The one-dimensional exponential model of [He–Li–H]³⁺

Three electrons on a continuous line repel by w(r) = exp(−r/3), in atomic units. Fixed nuclei of charges 2, 3 and 1 at x = −2.75, 0.25 and 2.75 attract each with v(x) = −2 exp(−|x + 2.75|/3) − 3 exp(−|x − 0.25|/3) − exp(−|x − 2.75|/3). E is the lowest doublet, and E′ the second doublet. Nuclear repulsion is not included.

Bounds, including those on v and orbital energies, are rounded outwards (lower ones down, upper ones up). Gaps come from the printed numbers.

Cutting the line at ±9 with Neumann conditions can only lower E, and v ≥ −0.407 outside. With one, two or three electrons out there, their repulsion dropped and the rest bounded as below, the energy is at least −6.267 − 0.407 = −6.674, −3.493 − 2 × 0.407 = −4.307 or −3 × 0.407 = −1.221. So a lower bound for |x| < 9 holds on the whole line, up to −6.674.

At the nuclei, v(−2.75) = −2 − 3 exp(−1) − exp(−11/6) = −3.264, v(0.25) = −2 exp(−1) − 3 − exp(−5/6) = −4.170 and v(2.75) = −2 exp(−11/6) − 3 exp(−5/6) − 1 = −2.624. Inside the cuts, orbitals 1 to 5 have energies of at least −3.493, −2.890, −2.461, −2.015, −1.572. Dropping w gives E ≥ −2 × 3.493 − 2.890 = −9.876.

A preliminary trial state gives E ≤ −8.19. Bazley's inequality w ≥ P[P(w + c)⁻¹P]⁻¹P − c holds for any projection P and shift c > 0. If P keeps the orbital products with energy under the cutoff −8.19 + 3c, all others stay at or above −8.19, and a finite matrix gives the bound. Projected singly, the pairs in the orbitals (1,1,2), even or odd under exchange, would trade means for harmonic means:
pair | number | ⟨w⟩ | 1/⟨1/(w + 0.2)⟩ − 0.2
(1,1) even | 1 | 0.746 | 0.711
(1,2) odd | 1.5 | 0.564 − 0.075 ≈ 0.489 | 0.456
(1,2) even | 0.5 | 0.564 + 0.075 ≈ 0.639 | 0.583
First order is about −9.876 + 0.746 + 1.5 × 0.489 + 0.5 × 0.639 ≈ −8.077. The cutoff −7.59 keeps 22 doublets and gives −8.200. The best trial state's main configurations in the first eight orbitals have these uncertified weights.
orbitals | energy | in that matrix's lowest state | in the best trial state
(1,1,2) | −2 × 3.493 − 2.890 = −9.876 | 0.8543 | 0.8526
(1,1,3) | −2 × 3.493 − 2.461 = −9.447 | 0.0488 | 0.0478
(1,2,3) | −3.493 − 2.890 − 2.461 = −8.844 | 0.0456 | 0.0470
(1,1,4) | −2 × 3.493 − 2.015 = −9.001 | 0.0434 | 0.0442
(1,2,2) | −3.493 − 2 × 2.890 = −9.273 | 0.0031 | 0.0026
(1,1,5) | −2 × 3.493 − 1.572 = −8.558 | 0.0019 | 0.0018
(1,2,4) | −3.493 − 2.890 − 2.015 = −8.398 | 0.0007 | 0.0009
all others | – | 0.0022 | 0.0031

Rayleigh–Ritz with walls at ±9 gives upper bounds, and gaps are relative to w's effect, 1.68.
c | cutoff | Neumann states | lower | upper | gap | time
0.2 | −7.59 | 22 | −8.1995 | −8.1931 | 0.38% | 50 ms
0.5 | −6.69 | 53 | −8.1966 | −8.1939 | 0.16% | 60 ms
1 | −5.19 | 165 | −8.19528 | −8.19435 | 0.055% | 90 ms
2 | −2.19 | 724 | −8.19478 | −8.19450 | 0.017% | 0.50 s
So −8.19478 ≤ E ≤ −8.19450. Removing electrons in turn (the least spin is lowest, by Lieb–Mattis) leaves [He–Li–H]⁴⁺ in [−6.26669, −6.26667], costing 1.92781 to 1.92811, then [He–Li–H]⁵⁺ in [−3.49278, −3.49276], costing 2.77389 to 2.77393.

The same method encloses the other state.
state | bound without w (inside the cuts) | main orbitals and weight | lower | upper | minus E
second doublet | −9.447 | (1,1,3), 54% | −7.81862 | −7.81840 | [0.37588, 0.37638]

Moving the three nuclei gives:
spacings | nuclear repulsion | that plus E | E′ − E
2, 1.5 | 3w(1.5) + 6w(2) + 2w(3.5) = 5.5229 | [−3.79752, −3.79717] | [0.48663, 0.48729]
2.5, 2 | 3w(2) + 6w(2.5) + 2w(4.5) = 4.5941 | [−4.13421, −4.13391] | [0.40871, 0.40945]
3, 2.5 | 3w(2.5) + 6w(3) + 2w(5.5) = 3.830831 | [−4.36395, −4.36366] | [0.37588, 0.37638]
3.5, 3 | 3w(3) + 6w(3.5) + 2w(6.5) = 3.2012 | [−4.53037, −4.52991] | [0.38038, 0.38118]
4.5, 4 | 3w(4) + 6w(4.5) + 2w(8.5) = 2.2472 | [−4.75525, −4.75429] | [0.44363, 0.44521]
The total falls at each step outwards.